Rabi model with a Kerr term: bounds on ⟨σz⟩

A doublet (σz = ±1, σ₊ = σ₋† = |↑⟩⟨↓|) couples to an untruncated oscillator a. In units of a's quantum,
H = a†a + σz + 0.25a†²a² + 0.2(a + a†)(σ₊ + σ₋).
Enclose ⟨σz⟩ in the lowest of the states that H connects to |0,↓⟩ (no quanta).

Bounds are rounded outwards (lower ones down, upper ones up), and pivots are rounded down. Widths come from the printed numbers.

aσ₊ annihilates |0,↓⟩, and a†σ₊ and a†σ₋ alternately generate |0,↓⟩, |1,↑⟩, |2,↓⟩, |3,↑⟩, |4,↓⟩, …. In this chain d(n) = ⟨n|H|n⟩ and β(n) = ⟨n−1|H|n⟩², counting sites from 0.
|2j,↓⟩: d(2j) = 2j − 1 + 0.25(2j)(2j−1) = j² + 1.5j − 1, β(2j) = 0.04(2j).
|2j+1,↑⟩: d(2j+1) = (2j+1) + 1 + 0.25(2j+1)(2j) = j² + 2.5j + 2, β(2j+1) = 0.04(2j+1).
Thus d = −1, 2, 1.5, 5.5, 6, 11, 12.5, 18.5, … and β = 0, 0.04, 0.08, 0.12, 0.16, 0.2, 0.24, 0.28, ….

The lowest state is a trial state for H + εσz, whose lowest level therefore obeys E(ε) ≤ E(0) + ε⟨σz⟩. So E(0) is needed from above, and E(±ε) from below. The state ψ = (100, −7, 1) has Σψ² = 10050 and Σdψ² = −10000 + 98 + 1.5 = −9900.5, and the links subtract 2(700√0.04 + 7√0.08) ≥ 283.9, so ⟨H⟩ ≤ (−9900.5 − 283.9)/10050 ≤ −1.0133. Its own value of σz, (−10000 + 49 − 1)/10050 ≈ −0.990, is no bound.

For ε = 0.05, d(2j) = j² + 1.5j − 1.05 and d(2j+1) = j² + 2.5j + 2.05. For any weight q > 0, a link can lower the energy by at most qψ(n)² + (β/q)ψ(n−1)², by a completed square. So H ≥ diag R, with R(n) = d(n) − q(n) − β(n+1)/q(n+1) and q(0) = 0. The weights q(2j) = 2j and q(2j+1) = 2(2j+1) give
R(2j) = j² + 1.5j − 1.05 − 2j − 0.02 = j² − 0.5j − 1.07,
R(2j+1) = j² + 2.5j + 2.05 − 2(2j+1) − 0.04 = j² − 1.5j + 0.01.
Beyond site 3, R(n) ≥ R(5) = 1.01 ≥ x = −1.0631, so there the pivots of H − x, eliminated inwards by p(n) = d(n) − x − β(n+1)/p(n+1), are at least q(n). From q(4) = 4, rounding down:
p(3): 6.6131 − 0.16/4 → 6.5731
p(2): 2.5131 − 0.12/6.5731 → 2.4948
p(1): 3.1131 − 0.08/2.4948 → 3.081
p(0): 0.0131 − 0.04/3.081 → 0.0001
All are positive, so E(0.05) ≥ −1.0631.

For ε = −0.05, d(2j) = j² + 1.5j − 0.95 and d(2j+1) = j² + 2.5j + 1.95. The same q gives R(2j) = j² − 0.5j − 0.97 and R(2j+1) = j² − 1.5j − 0.09. Beyond site 3, R(n) ≥ R(5) = 0.91 ≥ x = −0.964, and from q(4) = 4:
p(3): 6.414 − 0.16/4 → 6.374
p(2): 2.514 − 0.12/6.374 → 2.4951
p(1): 2.914 − 0.08/2.4951 → 2.8819
p(0): 0.014 − 0.04/2.8819 → 0.0001
So E(−0.05) ≥ −0.964.

Hence ⟨σz⟩ ≥ (−1.0631 + 1.0133)/0.05 = −0.996 and ⟨σz⟩ ≤ (−1.0133 + 0.964)/0.05 = −0.986. With more digits in the energies:
last site kept | ε | lower | upper | width/range of σz
1 | ±0.1 | −0.9934 | −0.9885 | 0.0025
1 | ±0.01 | −1.009 | −0.973 | 0.018
1 | ±0.001 | −1.17 | −0.81 | 0.18
3 | ±0.1 | −0.9916 | −0.9904 | 6.0e-4
3 | ±0.01 | −0.99110 | −0.99097 | 6.5e-5
3 | ±0.001 | −0.991053 | −0.991027 | 1.3e-5
5 | ±0.1 | −0.9916 | −0.9904 | 6.0e-4
5 | ±0.01 | −0.99110 | −0.99098 | 6.0e-5
5 | ±0.001 | −0.991047 | −0.991034 | 6.5e-6

The curvature −E″(0) ≈ 0.012 adds about 0.012|ε| to the width at small ε, while errors in the energies are divided by |ε|. From the row with last site 5 and ε = ±0.001, −0.991047 ≤ ⟨σz⟩ ≤ −0.991034.